Bounds on the spin states of a dimer of σ-bonded four-orbital ions with 12 electrons

The cluster has eight orbitals and 12 electrons, with model parameters in eV:
- ions A and B: orbitals σ, a, b and c at ε = 0, with σ raised by 0.3; U = 2, J = 0.3
Each atom has Σ εᵢnᵢ + U Σ nᵢ↑nᵢ↓, plus Kanamori's (U − 5J/2)nᵢnⱼ − 2J Sᵢ·Sⱼ + J(c†ᵢ↑c†ᵢ↓cⱼ↓cⱼ↑ + h.c.) for each pair of its orbitals. The hopping −t Σσ (c†ᵢσ cⱼσ + h.c.) has t = 1 for A(σ)–B(σ).

E(S) is this finite model's lowest energy with total spin S, measured from 40.8 eV, the rounded minimum without hopping. Which spin is lowest, and how much of the Hilbert space does a proof need?

Bounds are rounded outwards (lower ones down, upper ones up, after a tiny safety margin that can shift even round values). Unless stated otherwise, differences and percentages come from the printed numbers, and those marked ≤ are rounded up.

Write n(s) for an atom with n electrons and spin s. The atomic multiplets used below are
- A and B: 5(3/2) at 13.1; 5(1/2) at 13.832, 14.3 and 15.068; 6(1) at 20.4 and 20.7; 6(0) at 21; 7(1/2) at 29.1

Sort the states of spin S into classes by the multiplet on each atom, merging classes that differ by a symmetry of the bond pattern. If a state's parts have lengths xₖ, then ⟨H⟩ ≥ Σ fₖxₖ² − 2Σ τₖₗxₖxₗ, where fₖ is class k's atomic energy and τₖₗ, for l < k, is the norm of the hopping between two classes. So this comparison matrix's lowest eigenvalue bounds E(S) from below. H also conserves the parity of the electron count in each of {A(σ), B(σ)}, A(a), A(b), A(c), B(a), B(b) and B(c), so each parity sector can have its own matrix, and E(S) is at least the least of their bounds. Numerically a lowest state lies in (even, even, odd, even, even, even, odd) for S = 0, (even, odd, even, even, even, even, odd) for S = 1 and (odd, odd, odd, even, even, odd, even) for S = 2. There the matrix has five classes for S = 0, five classes for S = 1 and two classes for S = 2.

class | A B | f | τ to earlier rows, S = 0 | τ to earlier rows, S = 1 | τ to earlier rows, S = 2 | x² at the bound, S = 0 | true weight
1 | 6(1) 6(1) | 0 | – | – | no such state | 0.693 | 0.693
2 | 6(1) 6(1) | 0.3 | no such state | no such state | – | – | –
3 | 6(1) 6(0) | 0.6 | no such state | – | no such state | – | –
4 | 6(0) 6(0) | 1.2 | – | no such state | no such state | 0.050 | 0.050
5 | 7(1/2) 5(3/2) | 1.4 | no such state | no such state | 1.00 to 2 | – | –
6 | 7(1/2) 5(1/2) | 2.132 | 1.61 to 1, 0.929 to 4 | 1.31 to 1, 1.31 to 3 | no such state | 0.237 | 0.237
7 | 7(1/2) 5(1/2) | 2.6 | – | – | no such state | <10⁻⁵ | <10⁻⁵
8 | 7(1/2) 5(1/2) | 3.368 | 0.639 to 1, 0.369 to 4 | 0.522 to 1, 0.522 to 3 | no such state | 0.020 | 0.020

With their entries unrounded, the matrices' lowest eigenvalues are at least −1.0485, −0.9982 and −0.2913. Next, keep all states below a cut in f. Alone they give an upper bound. Keeping their coupling to the rest, whose own block is replaced by floors from its comparison matrix, gives a lower bound. For S = 0 the cuts keep 37, 265 and 296 of 336 states. The last row is a verified diagonalization, and the others took 1.1 s in all.

method | E(0) | E(1) | E(2)
classes by charge alone | ≥ −1.363 | ≥ −1.628 | ≥ −0.643
classes by multiplet | ≥ −1.049 | ≥ −0.999 | ≥ −0.292
classes by multiplet and parity | ≥ −1.049 | ≥ −0.999 | ≥ −0.292
cut at 1 eV | [−1.049, 0.001] | [−0.999, 0.001] | [−0.292, 0.001]
cut at 3 eV | [−1.049, −0.961] | [−0.999, −0.910] | [−0.292, −0.291]
cut at 6 eV | [−1.049, −1.048] | [−0.999, −0.998] | [−0.292, −0.291]
all states | [−1.0485, −1.0484] | [−0.9982, −0.9981] | [−0.2913, −0.2912]

For S = 0 the multiplet bound in the sector shown is tight to 10⁻⁶ eV before rounding. The ground state is a singlet, and the triplet is 50.2 to 50.4 meV higher. Given its upper bound, the rows down to classes by multiplet already exclude the other spins shown. Successive intervals from S = 0 are in the ratio 1 : 14.05, where a Heisenberg coupling gives 1 : 2 and pure double exchange gives equal ones.

With every hopping scaled, the bound by multiplet and parity and a numerical eigenvector give these brackets.

factor | E(0) | E(1) | E(2) | width/|E(0)|
0.25 | [−0.08229, −0.08228] | [−0.05913, −0.05912] | [−0.00001, 0.00001] | ≤0.02%
0.5 | [−0.31296, −0.31295] | [−0.25962, −0.25961] | [−0.00001, 0.00001] | ≤0.01%
1.5 | [−1.93702, −1.93701] | [−1.90125, −1.90124] | [−0.74766, −0.74765] | ≤0.01%
2 | [−2.87877, −2.87876] | [−2.85211, −2.85210] | [−1.22425, −1.22424] | ≤0.01%